Is there a complete gap above band 2 of a hexagonal lattice with space group P3̄m1?

An atom in the infinite continuum has H = −∇² + V with

V = 0.4 cos z − 0.1 [cos(x + z) + cos(y − z) + cos(x − y − z)].

The coordinates are the phases bᵢ·r of the cell's reciprocal basis, so ∇² = ∂x² + ∂x∂y + ∂y² + 0.5∂z², with energies in units of ħ²b₁²/2m. Reciprocal vectors G = (h, j, l) have integer entries, and |G|² = h² + hj + j² + 0.5l². Bound Δ = min E₃(k) − max E₂(k), over the whole Brillouin zone of the primitive cell. Γ is the point k = 0.

Bounds are rounded outwards (lower ones down, upper ones up), and squared distances are rounded up. Percentages and bounds on Δ come from the printed numbers, unless marked “before rounding” or “by slope”.

Term by term V ≥ −(0.4×1 + 0.1×3) = −0.7, and subdividing the cell proves V ≥ v = −0.609.

Symmetry and time reversal leave 1/12 of the zone, a polyhedron with corners A = (0, 0, 1/2), A′ = (0, 0, −1/2), L = (1/2, 0, 1/2), L′ = (1/2, 0, −1/2), H = (1/3, 1/3, 1/2) and H′ = (1/3, 1/3, −1/2), where |k|² ≤ 11/24. Plane waves up to a cutoff give upper bounds. On the rest H(k) ≥ d(G) = (|G| − |k|max)² − 0.609. If every d exceeds 0.9, subtracting Σ V|G⟩⟨G|V/(d − 0.9) over them (Schur) gives a lower matrix, whose levels below 0.9 are lower bounds at every k. Where a coarse search puts the edges, the two matrices give:

G² up to | waves | least d | E₂ at Γ | E₃ at K = (1/3, 1/3, 0)
2 | 23 | (√3 − 0.677)² − 0.609 ≈ 0.5 | ≤ 0.455, no lower bound | ≤ 0.252, no lower bound
4.5 | 73 | (√5 − 0.677)² − 0.609 ≈ 1.8 | [0.45179, 0.45209] | [0.24730, 0.24789]
7.5 | 157 | (√8 − 0.677)² − 0.609 ≈ 4.0 | [0.452015, 0.452018] | [0.247715, 0.247717]

With 157 waves, the symmetry points and corners show that Δ ≤ 0.248 − 0.452 = −0.204:

k | levels for V = 0 | lower bands, roughly | E₂ | E₃
Γ | 0, 1/2 (×2) | −0.14 | [0.452, 0.453] | [0.585, 0.586]
A | 1/8 (×2), 9/8 (×14) | −0.12 | [0.263, 0.264] | [0.814, 0.815]
M = (1/2, 0, 0) | 1/4 (×2), 3/4 (×6) | 0.08 | [0.131, 0.132] | [0.582, 0.583]
K = (1/3, 1/3, 0) | 1/3 (×3) | 0.16 | [0.163, 0.164] | [0.247, 0.248]
L | 3/8 (×4) | 0.10 | [0.157, 0.158] | [0.507, 0.508]
H | 11/24 (×6) | 0.18 | [0.181, 0.182] | [0.281, 0.282]

In between, use that H(k) − |k|² is affine in k. Cut the domain into eight cells and freeze the two lowest states of each centre. Their top Ritz value is at least E₂ and convex in k, so the corners prove E₂ ≤ 0.697:

corners (worst 6 cells) | top Ritz value there
A, L, H, (1/6, 1/6, 0) | 0.697, 0.233, 0.280, 0.499
(1/6, 1/6, 0), A′, L′, H′ | 0.490, 0.669, 0.260, 0.316
A, A′, (1/4, 0, 0), (1/6, 1/6, 0) | 0.654, 0.644, 0.494, 0.510
A, L, (1/4, 0, 0), (1/6, 1/6, 0) | 0.381, 0.437, 0.523, 0.538
(1/4, 0, 0), A′, L′, (1/6, 1/6, 0) | 0.494, 0.426, 0.410, 0.513
(1/6, 1/6, 0), L, L′, H′ | 0.438, 0.295, 0.232, 0.307

For E₃, cut the domain afresh, and in each cell add to the lower matrix a large multiple of the projector on the centre's two lowest states. That has rank two, so the least eigenvalue μ is still at most E₃. For any point c, μ − |k − c|² is concave in k, so its least value at the corners bounds the whole cell. With rounded entries this gives E₃ ≥ 0.113:

corners (worst 6 cells) | μ there | c | squared distance to c | least difference
(1/6, 1/6, 0), L, H, H′ | 0.445, 0.447, 0.241, 0.239 | (0.33, 0.33, 0) | 0.081, 0.207, 0.126, 0.126 | 0.113
(1/6, 1/6, 0), L, L′, H′ | 0.442, 0.406, 0.444, 0.229 | (0.39, 0.22, −0.15) | 0.076, 0.248, 0.098, 0.071 | 0.158
A, L, (1/4, 0, 0), (1/6, 1/6, 0) | 0.736, 0.214, 0.456, 0.464 | L | 0.250, 0, 0.188, 0.209 | 0.214
(1/6, 1/6, 0), A′, L′, H′ | 0.453, 0.457, 0.404, 0.240 | (0.28, 0.28, −0.5) | 0.164, 0.236, 0.066, 0.009 | 0.221
A, L, H, (1/6, 1/6, 0) | 0.430, 0.411, 0.243, 0.456 | (0.26, 0.26, 0.5) | 0.203, 0.063, 0.017, 0.152 | 0.226
(1/4, 0, 0), A′, L′, (1/6, 1/6, 0) | 0.488, 0.700, 0.254, 0.447 | (0.49, 0.01, −0.48) | 0.176, 0.246, 0.001, 0.194 | 0.253

Conversely, E₂ ≥ 0.46657 at (5/48, 5/48, 0), found by the bisection below, and E₃ ≤ 0.247717 at K = (1/3, 1/3, 0), so Δ ≤ −0.218853. The slack is the distance to that, as a share of its size. Now bisect the worst cell repeatedly, each half keeping its parent's bound if that is better. Here the corner values and distances aren't rounded. For comparison, the last column uses only that √(E + 0.609) has slope at most 1 in k, with at least as many cells.

cells | max E₂ ≤ | min E₃ ≥ | Δ ≥ | slack | time | Δ ≥, by slope
3 + 3 | 1.054 | −0.002 | −1.056 | 383% | 63 ms | −2.308
8 + 8 | 0.697 | 0.115 | −0.582 | 166% | 0.2 s | −1.672
40 + 40 | 0.513 | 0.225 | −0.288 | 32% | 1.3 s | −0.889
200 + 200 | 0.477 | 0.247 | −0.230 | 5.1% | 6.2 s | −0.484
800 + 800 | 0.46715 | 0.24771 | −0.21944 | 0.27% | 27 s | −0.327

So −0.21944 ≤ Δ ≤ −0.218853, and the bands overlap. Before rounding, the cutoff's uncertainty in the two levels behind the upper bound makes up under 1% of this interval. Discarding the cells whose bounds rule them out puts the maximum within 0.12 of (5/48, 5/48, 0) and the minimum within 0.0052 of K = (1/3, 1/3, 0), up to symmetry, so the overlap is indirect. The symmetry points and corners alone overestimate Δ by at least 0.247 − 0.453 + 0.2188 = 0.0128.

The same proof at other depths gives:

V scaled by | max E₂ | min E₃ | Δ
0.5 | [0.535, 0.550] | [0.308, 0.311] | [−0.242, −0.224]
1 | [0.46657, 0.46715] | [0.24771, 0.247717] | [−0.21944, −0.218853]
1.5 | [0.380, 0.384] | [0.156, 0.158] | [−0.228, −0.222]
2 | [0.262, 0.263] | [0.047, 0.050] | [−0.216, −0.212]